The spectral gap from a supersymmetric partner

(a) On the line let W = −(1/4)e^(−x) − 3 + (3/2)e^x and H₋ = −d²/dx² + W² − W′. Its gap Δ is the slowest relaxation rate of the diffusion dX = −2W(X)dt + √2·dB. Bound Δ.
(b) As in (a), with W = −(3/2)e^(−x) − 3 + (3/2)e^x.

Bounds are rounded outwards (lower ones down, upper ones up). Percentages come from the rounded numbers as printed.

(a) With Q = d/dx + W, H₋ = Q†Q annihilates the normalizable exp(−∫W). QQ† has the same spectrum without that zero, so Δ is the lowest level of H = QQ† = −d²/dx² + V, with V = W² + W′. Put y = e^(−x) > 0, so that y′ = −y and V = y²/16 + 7y/4 + 33/4 − 15/(2y) + 9/(4y²).

As H = H₋ + 2W′ and
  y(2W′ − 12/5) = y²/2 − 12y/5 + 3 = (1/2)(y − 12/5)² + 3/25 ≥ 0
the Bakry–Émery bound is Δ ≥ 12/5 = 2.4.

For real w(x), integrating ‖ψ′ + wψ‖² by parts gives H = A†A + U, with A = d/dx + w and U = V + w′ − w². As A†A ≥ 0, Δ ≥ inf U, and a number lies under U if the difference can be written with no negative term.

With w = a/y, U = y²/16 + 7y/4 + 33/4 + (a − 15/2)/y + (9/4 − a²)/y², and inf U is largest near a = 0.279. For w = 1/(2y),
  w′ = 1/(2y) and w² = 1/(4y²)
  U = y²/16 + 7y/4 + 33/4 − 7/y + 2/y²
  y²(U − 49/16) = y⁴/16 + 7y³/4 + 83y²/16 − 7y + 2 = (y − 1/2)²(y²/16 + 29y/16 + 267/64) + (45/16)(y − 7/12)² ≥ 0
so Δ ≥ 49/16 > 3.06.

With w = b + a/y, U = y²/16 + 7y/4 + 33/4 − b² + (−2ab + a − 15/2)/y + (9/4 − a²)/y², and inf U is largest near a = 1.50 and b = −2.27. For w = 3/(2y) − 7/3,
  w′ = 3/(2y) and w² = 49/9 − 7/y + 9/(4y²)
  U = y²/16 + 7y/4 + 101/36 + 1/y
  y(U − 137/25) = y³/16 + 7y²/4 − 2407y/900 + 1 = (y − 2/3)²(y/16 + 793/1350) + (841/675)(y − 67/87)² ≥ 0
so Δ ≥ 137/25 = 5.48.

With w = ky + b + a/y, U = (1/16 − k²)y² + (−2bk − k + 7/4)y − 2ak − b² + 33/4 + (−2ab + a − 15/2)/y + (9/4 − a²)/y², and inf U is largest near a = 1.50, b = −2.13 and k = −0.250. For w = −y/4 − 13/6 + 3/(2y),
  w′ = y/4 + 3/(2y) and w² = y²/16 + 13y/12 + 71/18 − 13/(2y) + 9/(4y²)
  U = 11y/12 + 155/36 + 1/(2y)
  y(U − 113/20) = 11y²/12 − 121y/90 + 1/2 = (11/12)(y − 11/15)² + 19/2700 ≥ 0
so Δ ≥ 113/20 = 5.65.

No orthogonality is needed for an upper bound on the partner. Take ψ = φ = y⁴ e^(−6y), so that ψ′/φ = 6y − 4. Averaging over the normalized φ², ⟨yⁿ⁺¹⟩/⟨yⁿ⟩ = (n + 8)/12, so ⟨1/y²⟩ = 24/7, ⟨1/y⟩ = 12/7, ⟨y⟩ = 2/3 and ⟨y²⟩ = 1/2. Then
  kinetic = ⟨36y² − 48y + 16⟩ = 18 − 32 + 16 = 2
  potential = ⟨y²/16 + 7y/4 + 33/4 − 15/(2y) + 9/(4y²)⟩ = 1/32 + 7/6 + 33/4 − 90/7 + 54/7 = 2893/672
and Δ ≤ 2 + 2893/672 = 4237/672 < 6.31.

So 5.65 ≤ Δ ≤ 6.31, a gap of 11% of Δ itself. Numerically (uncertified) Δ ≈ 5.805. On the same scale the lower bounds 2.40, 3.06, 5.48 and 5.65 miss it by 59%, 47%, 5.6% and 2.7%, and the upper by 8.7%.

(b) Put y = e^(−x) > 0, so that y′ = −y and V = 9y²/4 + 21y/2 + 9/2 − 15/(2y) + 9/(4y²).

As H = H₋ + 2W′ and
  y(2W′ − 6) = 3y² − 6y + 3 = 3(y − 1)² ≥ 0
the Bakry–Émery bound is Δ ≥ 6.

With w = b + a/y, U = 9y²/4 + 21y/2 + 9/2 − b² + (−2ab + a − 15/2)/y + (9/4 − a²)/y², and inf U is largest near a = 1.50 and b = −3.04. For w = 3/(2y) − 3,
  w′ = 3/(2y) and w² = 9 − 9/y + 9/(4y²)
  U = 9y²/4 + 21y/2 − 9/2 + 3/y
  y(U − 29/4) = 9y³/4 + 21y²/2 − 47y/4 + 3 = (y − 1/2)²(9y/4 + 359/32) + (49/32)(y − 5/14)² ≥ 0
so Δ ≥ 29/4 = 7.25.

With w = ky + b + a/y, U = (9/4 − k²)y² + (−2bk − k + 21/2)y − 2ak − b² + 9/2 + (−2ab + a − 15/2)/y + (9/4 − a²)/y², and inf U is largest near a = 1.50, b = −2.38 and k = −1.50. For w = −3y/2 − 7/3 + 3/(2y),
  w′ = 3y/2 + 3/(2y) and w² = 9y²/4 + 7y + 17/18 − 7/y + 9/(4y²)
  U = 5y + 32/9 + 1/y
  y(U − 8) = 5y² − 40y/9 + 1 = 5(y − 4/9)² + 1/81 ≥ 0
so Δ ≥ 8.

Take ψ = φ = y⁵ e^(−10y), so that ψ′/φ = 10y − 5. Averaging over the normalized φ², ⟨yⁿ⁺¹⟩/⟨yⁿ⟩ = (n + 10)/20, so ⟨1/y²⟩ = 50/9, ⟨1/y⟩ = 20/9, ⟨y⟩ = 1/2 and ⟨y²⟩ = 11/40. Then
  kinetic = ⟨100y² − 100y + 25⟩ = 55/2 − 50 + 25 = 5/2
  potential = ⟨9y²/4 + 21y/2 + 9/2 − 15/(2y) + 9/(4y²)⟩ = 99/160 + 21/4 + 9/2 − 50/3 + 25/2 = 2977/480
and Δ ≤ 5/2 + 2977/480 = 4177/480 < 8.71.

So 8.00 ≤ Δ ≤ 8.71, a gap of 8.5% of Δ itself. Numerically (uncertified) Δ ≈ 8.344. On the same scale the lower bounds 6.00, 7.25 and 8.00 miss it by 28%, 13% and 4.1%, and the upper by 4.4%.